Low levels of a potential that changes its power, bounded by tangent power laws

In the continuum in three dimensions, H = −∇² + V(r) (ħ = 1, mass ½), with V(r) = 30r²/(1 + r). A level (n,ℓ) has n radial nodes and angular momentum ℓ. Bound (0,0), (0,1), (1,0), (0,2), (1,1), (0,3), (2,0), (1,2) and (0,4), with errors relative to each level's kinetic energy.

Bounds are rounded outwards (lower ones down, upper ones up). Errors and gaps come from the printed numbers.

Here V′ = 30r(2 + r)/(1 + r)² is positive, and V″ = 60/(1 + r)³. If V is a convex function of h(r), each tangent c + a h lies below V and bounds every level from below, by min–max. Concavity gives upper bounds. Any contact radius t is valid. The tables round the best t, and give the tangent's a and c, the level in the potential a h, and the bound that results. Errors are measured from the middle of the node count's intervals, in the last table.

For h = −1/r, rV″ + 2V′ = 60r(3 + 3r + r²)/(1 + r)³ is positive, so V is convex in h. Then a = 30t³(2 + t)/(1 + t)² and c = 30t²(3 + 2t)/(1 + t)². The Coulomb levels give E ≥ c − 0.25a²/N², with N = n + ℓ + 1. This is best where t³V′ = 30t⁴(2 + t)/(1 + t)² equals 2N².
level | N | t | a | c | level of a h | lower | error
(0,0) | 1 | 0.49 | 3.959 | 12.913 | −3.918 | 8.99 | 64%
(0,1) | 2 | 0.74 | 11.002 | 24.309 | −7.565 | 16.74 | 36%
(1,0) | 2 | 0.74 | 11.002 | 24.31 | −7.57 | 16.7 | 85%
(0,2) | 3 | 0.94 | 19.46 | 34.37 | −10.52 | 23.8 | 25%
(1,1) | 3 | 0.94 | 19.46 | 34.37 | −10.52 | 23.8 | 63%
(0,3) | 4 | 1.11 | 28.66 | 43.34 | −12.83 | 30.5 | 19%
(2,0) | 3 | 0.94 | 19.46 | 34.37 | −10.52 | 23.8 | 90%
(1,2) | 4 | 1.11 | 28.66 | 43.34 | −12.83 | 30.5 | 50%
(0,4) | 5 | 1.27 | 39.00 | 52.02 | −15.21 | 36.8 | 15%

For h = r², rV″ − V′ = −30r²(3 + r)/(1 + r)³ is negative, so V is concave in h. Then a = 15(2 + t)/(1 + t)² and c = 15t³/(1 + t)². The oscillator gives E ≤ c + M√a, with M = 4n + 2ℓ + 3. This is best where t³V′ = 30t⁴(2 + t)/(1 + t)² equals 0.5M².
level | M | t | a | c | level of a h | upper | error
(0,0) | 3 | 0.62 | 14.975 | 1.362 | 11.609 | 12.98 | 8.7%
(0,1) | 5 | 0.84 | 12.583 | 2.626 | 17.736 | 20.37 | 6.3%
(1,0) | 7 | 1.03 | 11.03 | 3.98 | 23.25 | 27.3 | 12%
(0,2) | 7 | 1.03 | 11.029 | 3.978 | 23.247 | 27.23 | 5.0%
(1,1) | 9 | 1.19 | 9.977 | 5.27 | 28.43 | 33.7 | 10%
(0,3) | 9 | 1.19 | 9.9769 | 5.270 | 28.428 | 33.70 | 4.1%
(2,0) | 11 | 1.35 | 9.099 | 6.68 | 33.18 | 39.9 | 13%
(1,2) | 11 | 1.35 | 9.099 | 6.68 | 33.18 | 39.9 | 9.6%
(0,4) | 11 | 1.35 | 9.0991 | 6.683 | 33.181 | 39.87 | 3.6%

For h = r, V″ = 60/(1 + r)³ is positive, so V is convex in h. Then a = 30t(2 + t)/(1 + t)² and c = −30t²/(1 + t)². By scaling, E ≥ c + ε a^(2/3), where ε is a node-count bound for −∇² + r.
level | ε | t | a | c | level of a h | lower | error
(0,0) | 2.3381 | 0.59 | 18.133 | −4.131 | 16.138 | 12.00 | 9.0%
(0,1) | 3.3612 | 0.81 | 20.8428 | −6.008 | 25.456 | 19.44 | 4.6%
(1,0) | 4.0879 | 0.97 | 22.270 | −7.273 | 32.358 | 25.08 | 8.5%
(0,2) | 4.2481 | 1 | 22.500 | −7.500 | 33.857 | 26.35 | 2.8%
(1,1) | 4.8844 | 1.14 | 23.4492 | −8.513 | 40.016 | 31.50 | 6.0%
(0,3) | 5.0509 | 1.17 | 23.62909 | −8.72115 | 41.59107 | 32.86 | 1.9%
(2,0) | 5.5205 | 1.27 | 24.18 | −9.39 | 46.16 | 36.7 | 7.8%
(1,2) | 5.6297 | 1.3 | 24.329 | −9.584 | 47.268 | 37.68 | 4.5%
(0,4) | 5.7944 | 1.33 | 24.474 | −9.775 | 48.844 | 39.06 | 1.4%

A validated node count gives the true levels. They are shown with the gap between the best bounds above, the uncertified kinetic energy and mean radius, and the local power 1 + rV″/V′ there:
level | E between | envelope gap | ⟨T⟩ | ⟨r⟩ | power
(0,0) | 12.499 and 12.500 | 18% | 5.52 | 0.586 | 1.49
(0,1) | 19.831 and 19.832 | 11% | 8.58 | 0.810 | 1.39
(1,0) | 26.012 and 26.013 | 20% | 11.0 | 0.959 | 1.35
(0,2) | 26.667 and 26.668 | 7.8% | 11.3 | 1.00 | 1.33
(1,1) | 32.313 and 32.314 | 16% | 13.5 | 1.13 | 1.30
(0,3) | 33.128 and 33.129 | 6.0% | 13.9 | 1.17 | 1.29
(2,0) | 37.913 and 37.914 | 21% | 15.6 | 1.26 | 1.27
(1,2) | 38.386 and 38.387 | 14% | 15.8 | 1.29 | 1.27
(0,4) | 39.290 and 39.291 | 5.0% | 16.3 | 1.33 | 1.26

Of the eight steps between these levels in order of energy, the envelopes prove (0,0) < (0,1), (0,1) < (1,0), (0,2) < (1,1) and (0,3) < (2,0). Convexity in −1/r itself (Baumgartner–Grosse–Martin) puts (1,0) above (0,1), (1,1) above (0,2), (2,0) above (1,1) and (1,2) above (0,3), in fact by 6.2, 5.6, 5.6 and 5.3. Concavity in r² puts (1,0) below (0,2), (1,1) below (0,3), (2,0) below (1,2) and (1,2) below (0,4), in fact by 0.66, 0.82, 0.47 and 0.90.